Lower bounds from smaller clusters, for a biexciton with hole masses 10 and 1.5 and electron masses 5 and 1 in a plane

Four point charges move in a continuous plane, with H = Σ pᵢ²/2mᵢ + Σᵢ<ⱼ qᵢqⱼ/rᵢⱼ and ħ = 1. Particles 1 to 4 have charges +1, −1, +1, −1 and masses 10, 5, 1.5, 1. E is the bottom of the spectrum, at zero total momentum. Labels such as 12 name groups of particles. Bound E by splitting H.

Bounds are rounded outwards (lower ones down, upper ones up). Gaps, and percentages of them, come from the printed numbers.

If H is split into pieces, E is at least the sum of their ground energies. An attraction −g/r with kinetic energy νk²/2, where the momentum k is conjugate to the separation, has the ground energy −2g²/ν. An isolated pair has ν = 1/mᵢ + 1/mⱼ:
attracting pairs | g | ν | energy alone
12 | 1 | 0.3 | −20/3
14 | 1 | 1.1 | −20/11
23 | 1 | 13/15 | −30/13
34 | 1 | 5/3 | −1.2

Drop the repulsions (13, 24) and divide each particle's kinetic energy equally among its attractions. Rounded down, the pairs get ν₁₂ = 0.15; ν₁₄ = 0.55; ν₂₃ = 13/30; ν₃₄ = 5/6, so E ≥ −2[1/0.15 + 1/0.55 + 1/(13/30) + 1/(5/6)] ≥ −23.986. Better, particle 1 gives all to 12; 2 gives all to 12; 3 gives 0.83 to 23 and 0.17 to 34; 4 gives 0.56 to 14 and 0.44 to 34. Then ν₁₂ = 0.3; ν₁₄ = 0.56; ν₂₃ = ν₃₄ = 0.5533, and E ≥ −2[1/0.3 + 1/0.56 + 2 × 1/0.5533] ≥ −17.468.

At zero total momentum p₁ can be eliminated, and any combination Σcₙpₙ with cⱼ − cᵢ = 1 (and c₁ = 0) is conjugate to the separation of i and j. A semidefinite program picks
k₁₂ = p₂ + 0.497p₃ + 0.307p₄, ν₁₂ = 0.29
k₁₄ = 0.047p₂ + 0.199p₃ + p₄, ν₁₄ = 0.743
k₂₃ = −0.102p₂ + 0.898p₃ + 0.202p₄, ν₂₃ = 0.645
k₃₄ = −0.022p₂ − 0.409p₃ + 0.591p₄, ν₃₄ = 0.865
To three decimals, Σνk² is 0.299p₂² + 0.766p₃² + 1.099p₄² + 0.2p₂·p₃ + 0.199p₂·p₄ + 0.2p₃·p₄, and twice the kinetic energy is 0.3p₂² + 0.767p₃² + 1.1p₄² + 0.2p₂·p₃ + 0.2p₂·p₄ + 0.2p₃·p₄. Unrounded, the latter minus the former is positive semidefinite. So E ≥ −2[1/0.29 + 1/0.743 + 1/0.645 + 1/0.865] ≥ −15.002.

A triple can also keep part of a repulsion. Each takes a positive part of the kinetic form, which fixes its three ν (rounded here, with their shares of the isolated values; the rest of each is spent in triples that lack that pair). Its energy is at least inf (hφ)/φ for its Hamiltonian h and any φ > 0 (Barta). Here log φ is a polynomial of 255 terms in compactified distances, and Bernstein expansions verify the infimum. With optimized shares:
124: potential −0.46/r₁₂ − 0.9/r₁₄ + 0.88/r₂₄, with ν₁₂ = 0.1371 (46%), ν₁₄ = 0.5172 (47%), ν₂₄ = 0.3691 (31%). Its pair 14 alone would have −3.132, and the triple is above −3.1755.
123: potential −0.54/r₁₂ − 0.89/r₂₃ + 0.92/r₁₃, with ν₁₂ = 0.1627 (54%), ν₂₃ = 0.4692 (54%), ν₁₃ = 0.2337 (30%). Its pair 12 alone would have −3.585, and the triple is above −3.6506.
234: potential −0.11/r₂₃ − 0.56/r₃₄ + 0.12/r₂₄, with ν₂₃ = 0.2415 (28%), ν₃₄ = 0.8354 (50%), ν₂₄ = 0.1999 (17%). Its pair 34 alone would have −0.7508, and the triple is above −0.7688.
134: potential −0.1/r₁₄ − 0.44/r₃₄ + 0.08/r₁₃, with ν₁₄ = 0.3139 (29%), ν₃₄ = 0.6814 (41%), ν₁₃ = 0.0810 (11%). Its pair 34 alone would have −0.5682, and the triple is above −0.6206.
So E ≥ −3.1755 − 3.6506 − 0.7688 − 0.6206 ≥ −8.216.

From above, 200 correlated Gaussians give E ≤ −7.869, in ball arithmetic. Relative to that energy:
pieces | E ≥ | gap | seconds
pairs, equal shares | −23.986 | 205% | –
pairs, tuned shares | −17.468 | 122% | –
pairs, mixed momenta | −15.002 | 91% | 0.02
triples | −8.216 | 4.4% | 170
Thus −8.216 ≤ E ≤ −7.869, from the row for triples. Triples close 95% of the gap that pairs leave.

The rest is uncertified. The triples' own trial energies add up to −8.101, so up to about 33% of their gap comes from bounding them, and the rest from the splitting. With the repulsions dropped, the best triples would give about −14.5. In the Gaussian state the repulsion is 0.470 (13) and 0.461 (24), or 13% of the pairs' gap of 7.133. Each triple's mean in that state exceeds its bound. The last column is the loss, relative to |E|, of the best splitting without that triple and its copies.
triple | mean | excess, over all copies | loss without it
124 | −3.0217 | 0.1538 | 16%
123 | −3.5441 | 0.1065 | 23%
234 | −0.7342 | 0.0346 | 0.86%
134 | −0.5698 | 0.0508 | under 0.5%

The relaxations' optimal ⟨1/r⟩, beside the Gaussian state's:
pairs | coupling | pairs' optimum | triples' optimum | Gaussians
12 | −1 | 13.8 | 12 | 13.3
13 | +1 | dropped | 1.5 | 0.470
14 | −1 | 5.38 | 1.9 | 0.480
23 | −1 | 6.20 | 2.1 | 0.496
24 | +1 | dropped | 1.4 | 0.461
34 | −1 | 4.62 | 2.6 | 2.40